Moment hierarchy for the spin-1/2 XXZ model on the kagome lattice, Δ = 2

Spins 1/2 with Pauli matrices X, Y, Z sit on the infinite kagome lattice (3.6.3.6). Its 2D cell has three sites (A1 to A3), and A2(0,1) is A2 shifted by (0,1) cells. Each cell's six bonds are equivalent, with J = 1: A1–A2, A1–A2(0,1), A1–A3, A1–A3(−1,1), A2–A3, A2–A3(−1,0).
H = Σ J (XᵢXⱼ + YᵢYⱼ + Δ ZᵢZⱼ) counts each bond once, with Δ = 2. Bound the ground-state energy per site, e.

Bounds and proved ranges are rounded outwards (lower ends down, upper ends up). Gaps and percentages come from the printed numbers.

Let t be the mean of ⟨XX + YY⟩ over the bonds and z that of ⟨ZZ⟩ over the bonds. Then e = 2t + 4z. Averaged over spin rotations about z, a bond has ⟨XX⟩ = ⟨YY⟩ = t/2. Squares give a first bound. Products are symmetrized, so that anticommuting strings cancel, and a string outside H is bounded by ±1.
Call A1 site 0 and A2, A3, A2(0,1), A3(−1,1) sites 1 to 4, with T₁ = X₀X₁+X₀X₂+X₀X₃+X₀X₄+Y₀Y₁+Y₀Y₂+Y₀Y₃+Y₀Y₄ and T₂ = Z₀Z₁+Z₀Z₂+Z₀Z₃+Z₀Z₄. For V = 4.8 + 0.6 T₁ + T₂,
  0 ≤ V² = 23.04 + 5.76 T₁ + 9.6 T₂ + 0.36 T₁² + 1.2 T₁T₂ + T₂².
On average T₁ = 4t, T₂ = 4z, T₁² ≤ 24 + 4t − 8z, T₁T₂ = −4t and T₂² ≤ 12 + 4z, so 19.68 t + 39.52 z ≥ −43.68.
Multiplying by 0.1012 gives e ≥ −4.42042 + R, with the remainder R = 0.00839 t + 0.00058 z (rounded away from zero). Since t ≥ −2 and z ≥ −1, R ≥ −0.01736. So e ≥ −4.4378.

Any state bounds e from above. These repeat a unit along the given cell vectors, perhaps with commuting or disjoint gates on top, so that interval arithmetic can evaluate them on the infinite lattice.
optimized unit | repeated by | e ≤
three unentangled spins | (1,0) (0,1) | −1.5555
three spins with 6 commuting gates exp(−iθSᶻSᶻ), one a bond, in local axes | (1,0) (0,1) | −2.0498
one 13-site and one 11-site cluster | (2,−2) (1,3) | −2.1562
one 13-site and one 11-site cluster joined by one 4-site and four 3-site gates | (2,−2) (1,3) | −2.2491

The matrix ⟨P†Q⟩ over any list of operators is positive semidefinite in every state. A ground state averaged over symmetries keeps its energy, so entries can be equated under translations and 12 point operations, and many vanish or coincide by spin symmetries and time reversal. Optimizing over the remaining entries, or moments, is a semidefinite program, whose dual certificate is verified in interval arithmetic. The list is centred on A1, with 1 included, and reach is the sum of an operator's sites' distances from the centre, in bonds. For example, with A1, A2, A3, A2(0,1) as sites 0 to 3, the matrix's real part includes
P \ Q | X₀ | X₁ | X₂ | iZ₀Y₂ | iZ₀Y₃
X₀ | 1 | (1/2)t | (1/2)t | (1/2)t | (1/2)t
X₁ | (1/2)t | 1 | (1/2)t | 0 | 0
X₂ | (1/2)t | (1/2)t | 1 | −z | 0
iZ₀Y₂ | (1/2)t | 0 | −z | 1 | ⟨Y₂Y₃⟩
iZ₀Y₃ | (1/2)t | 0 | 0 | ⟨Y₂Y₃⟩ | 1

rung | operators added (how many) | moments | e ≥ | relative gap to −2.2491 | uncertified t, z | seconds
1 | X, Y, Z to reach 1 (15); H's own bond strings to reach 1 (12) | 6 | −2.9927 | 33% | −0.68, −0.41 | <0.1
2 | X, Y, Z to reach 4 (135); H's own bond strings to reach 6 (132) | 288 | −2.6667 | 19% | −0.67, −0.33 | 0.2
3 | other Pauli strings on bonds to reach 4 (108) | 384 | −2.6667 | 19% | −0.67, −0.33 | 0.2
4 | products of spins two steps apart to reach 3 (180) | 1038 | −2.6244 | 17% | −0.65, −0.33 | 1
5 | three-spin products to reach 2 (162) | 1381 | −2.5365 | 13% | −0.62, −0.32 | 2
6 | H's own bond strings to reach 8 (228); other Pauli strings on bonds to reach 9 (624); products of spins two steps apart to reach 4 (342); three-spin products to reach 5 (702) | 6236 | −2.4903 | 11% | −0.60, −0.32 | 80
Three-spin products live on connected triples.

Starting from rung 5's −2.5365, each group of operators is either dropped or extended by one shell, and the extensions' gains were used to choose rung 6:
operators | e ≥ if dropped | next reach (how many) | moments | e ≥ if extended
X, Y, Z | −2.5492 | 5 (201) | 1704 | −2.5361
H's own bond strings | −2.5382 | 7 (192) | 1636 | −2.5337
other Pauli strings on bonds | −2.5507 | 5 (204) | 1623 | −2.5292
products of spins two steps apart | −2.5504 | 4 (342) | 2007 | −2.5309
three-spin products | −2.6244 | 3 (378) | 1532 | −2.5212
Dropping three-spin products costs most, 0.0879 or 31% of that rung's gap. Of the extensions that were run, that of three-spin products gains most, 0.0153 or 5.3% of that rung's gap.

Rung 6 raises the −4.4378 worked out above to −2.4903, with a separate certificate that isn't printed. So −2.4903 ≤ e ≤ −2.2491, which is 0.6936 to 0.9348 below the unentangled state's −1.5555. Diagonalizing 12 sites with periods (2,−2) (1,1) gives an uncertified −2.4343. Minimizing and maximizing a mean under rung 5 and e ≤ −2.2491 bounds it too.
symmetry-averaged mean | rung 6, uncertified | best trial state | proved range
t | −0.603 | −0.522 | −0.642 to −0.457
z | −0.321 | −0.301 | −0.334 to −0.249
XX on A1–A2(1,0) (2 steps) | 0.030 | not run | −0.231 to 0.401
XX on A1–A1(0,1) (2 steps) | 0.043 | not run | −0.240 to 0.400
XX on A1–A1(1,0) (3 steps) | −0.019 | not run | −0.601 to 0.551
XX on A1–A2(−1,0) (3 steps) | 0.014 | not run | −0.305 to 0.307
XX on A1–A1(1,1) (4 steps) | 0.010 | not run | not run

At other values of Δ, rung 5 and a state with commuting gates, its repeating unit and angles chosen afresh for each row, give these bounds, beside the rung's uncertified means:
Δ | e ≥ | e ≤ | relative gap | t | z | XX on A1–A2(1,0)
0.5 | −1.5830 | −1.2829 | 23% | −0.64 | −0.31 | 0.05
1 | −1.8951 | −1.5076 | 26% | −0.63 | −0.32 | 0.04
1.5 | −2.2137 | −1.7735 | 25% | −0.63 | −0.32 | 0.04
2.5 | −2.8620 | −2.3344 | 23% | −0.61 | −0.33 | 0.04
3 | −3.1893 | −2.6256 | 21% | −0.61 | −0.33 | 0.03
4 | −3.8474 | −3.2235 | 19% | −0.60 | −0.33 | 0.03